Entropy of the six-colouring problem on the quartz net

The infinite quartz net has sites A, B and C in each cell (x,y,z). The bonds are A–B, A–B(−1,0,0), A–C(−1,0,−1), A–C(0,−1,−1), B–C, B–C(0,−1,0) and their translates, where a bare letter means cell 0. Each site has one of the colours a, b, c, d, e, f, and δᵢⱼ is 1 for equal colours and 0 otherwise. The Boltzmann weight has a factor (1 − δᵢⱼ) for each bond. Z sums these weights on a box of N sites with free boundaries. Bound p = lim (ln Z)/N, the entropy per site.

Bounds are rounded outwards (lower ones down, upper ones up), and the gaps between them come from the printed numbers.

Label sublattices by z mod 2, and give the states a, b, c, d, e, f independent probabilities (0, 1/3, 1/3, 1/3, 0, 0) on A₀, B₁ and C₀; (1/3, 0, 0, 0, 1/3, 1/3) on A₁, B₀ and C₁, which breaks no exclusion. No state has an entropy above p, so p ≥ 1.0986.

Order the sites by z, then y, then x, then letter, and write the weight as a product of one factor W per site, which depends on that site and on a few earlier ones, its shield. Summing over the last site turns its W into a number R(shield), and so on backwards, so each site multiplies Z by between min R and max R. Moving a positive factor from some sites in one W to their translates in another leaves p unchanged, and can make R more even. Each site is numbered 0, and its shield 1, 2, … is the first k of its list, but always includes those before the semicolon, with which it interacts.
A: B(−1,0,0), C(−1,0,−1), C(0,−1,−1); C(0,−1,0), C(0,0,−1), C(1,−1,−1), C(1,−1,0), C(1,0,−1)
B: A, C(0,−1,0); C(0,0,−1), C(1,−1,−1), C(1,−1,0), C(1,0,−1), C(0,1,−1), C(−1,1,−1)
C: B; C(1,−1,0), C(0,1,−1), C(−1,1,−1), C(0,0,−1), C(1,0,−1), C(−1,0,0), C(2,−1,0)
Shield states are listed up to permuting the colours. States that break an exclusion within the shield cannot occur, and are left out.

With nothing moved, only the sites that interact with site 0 matter.
A: W = (1 − δ₀₁)(1 − δ₀₂)(1 − δ₀₃), so R(aaa) = 5, R(aab) = R(aba) = R(abb) = 4, R(abc) = 3.
B: W = (1 − δ₀₁)(1 − δ₀₂), so R(aa) = 5, R(ab) = 4.
C: W = (1 − δ₀₁), and R = 5 always.
Hence 3 × 4 × 5 ≤ e^(3p) ≤ 5 × 5 × 5, and 1.364 ≤ p ≤ 1.610.

At k = 2, move factors from 2,3 of A to 0,2 of C.
A: W = (1 − δ₀₁)(1 − δ₀₂)(1 − δ₀₃) · (3/4)^δ₂₃, so R(aaa) = 5×3/4 = 15/4, R(aab) = R(aba) = 4, R(abb) = R(abc) = 4×3/4 = 3.
B: W = (1 − δ₀₁)(1 − δ₀₂), so R(aa) = 5, R(ab) = 4.
C: W = (1 − δ₀₁) · (4/3)^δ₀₂, so R(aa) = 5, R(ab) = 4/3 + 4 = 16/3.
Hence 3 × 4 × 5 ≤ e^(3p) ≤ 4 × 5 × 16/3, and 1.364 ≤ p ≤ 1.557.

At k = 4, move factors from 1,2 of A to 0,3 of B; 1,3 of A to 0,4 of B; 2,3 of A to 0,2 of C and 1,2 of B to 0,4 of A.
A: W = (1 − δ₀₁)(1 − δ₀₂)(1 − δ₀₃) · (11/13)^(δ₁₂ + δ₁₃ + δ₂₃) · (11/9)^δ₀₄, so R(aaaa) = 5×0.6058 = 3.029, R(aaab) = 0.740 + 4×0.606 = 3.164, R(aabc) = R(abac) = R(abbc) = 1.0342 + 3×0.8462 ≈ 3.573, R(abca) = R(abcb) = R(abcc) = 3 = 3.000, R(abcd) = 1.222 + 2 = 3.222, and otherwise R = 3.385.
B: W = (1 − δ₀₁)(1 − δ₀₂) · (13/11)^(δ₀₃ + δ₀₄) · (9/11)^δ₁₂, so R(aaaa) = 4.091, R(aaab) = R(aaba) = 4.240, R(aabb) = 1.143 + 4×0.818 = 4.415, R(aabc) = 4.388, R(abac) = R(abbc) = R(abca) = R(abcb) = 4.182, R(abcc) = 4.397, R(abcd) = 4.364, and otherwise R = 4.000.
C: W = (1 − δ₀₁) · (13/11)^δ₀₂, so R(aaaa) = R(aaab) = R(aaba) = R(aabb) = R(aabc) = 5, and otherwise R = 57/11.
Hence, rounding outwards, 3.000 × 4.000 × 5 ≤ e^(3p) ≤ 3.573 × 4.416 × 57/11, and 1.364 ≤ p ≤ 1.468.

Next, arbitrary moved factors are optimized for each side separately, the lower one by a local search. The upper bound is then the Markov entropy decomposition, which replaces the entropy per site by that of a site given its shield. Gaps are relative to Δ ≈ 1.43, the midpoint of the best bounds.
k | shield states | p ≥ | p ≤ | gap/Δ | time
1 | 8 | 1.364 | 1.610 | 17% | 0.04 s
2 | 9 | 1.364 | 1.552 | 13% | 0.05 s
3 | 15 | 1.364 | 1.551 | 13% | 0.05 s
4 | 45 | 1.364 | 1.451 | 6.1% | 0.07 s
5 | 156 | 1.407 | 1.447 | 2.8% | 0.1 s
6 | 609 | 1.418 | 1.444 | 1.8% | 0.2 s
7 | 2,628 | 1.420 | 1.437 | 1.2% | 0.7 s
8 | 12,333 | 1.421 | 1.435 | 0.98% | 9 s

Adding C(0,−1,0) for A, C(1,−1,−1) for B and C(−1,1,−1) for C at k = 4 divides the gap by 2.1. The Bethe approximation, 1.4271, is not excluded by the bounds. At k = 5, the upper bound is 1.610 with nothing moved, no better with one-site factors, 1.456 with pairs, 1.448 with triples and 1.447 with four-site factors, as with all factors.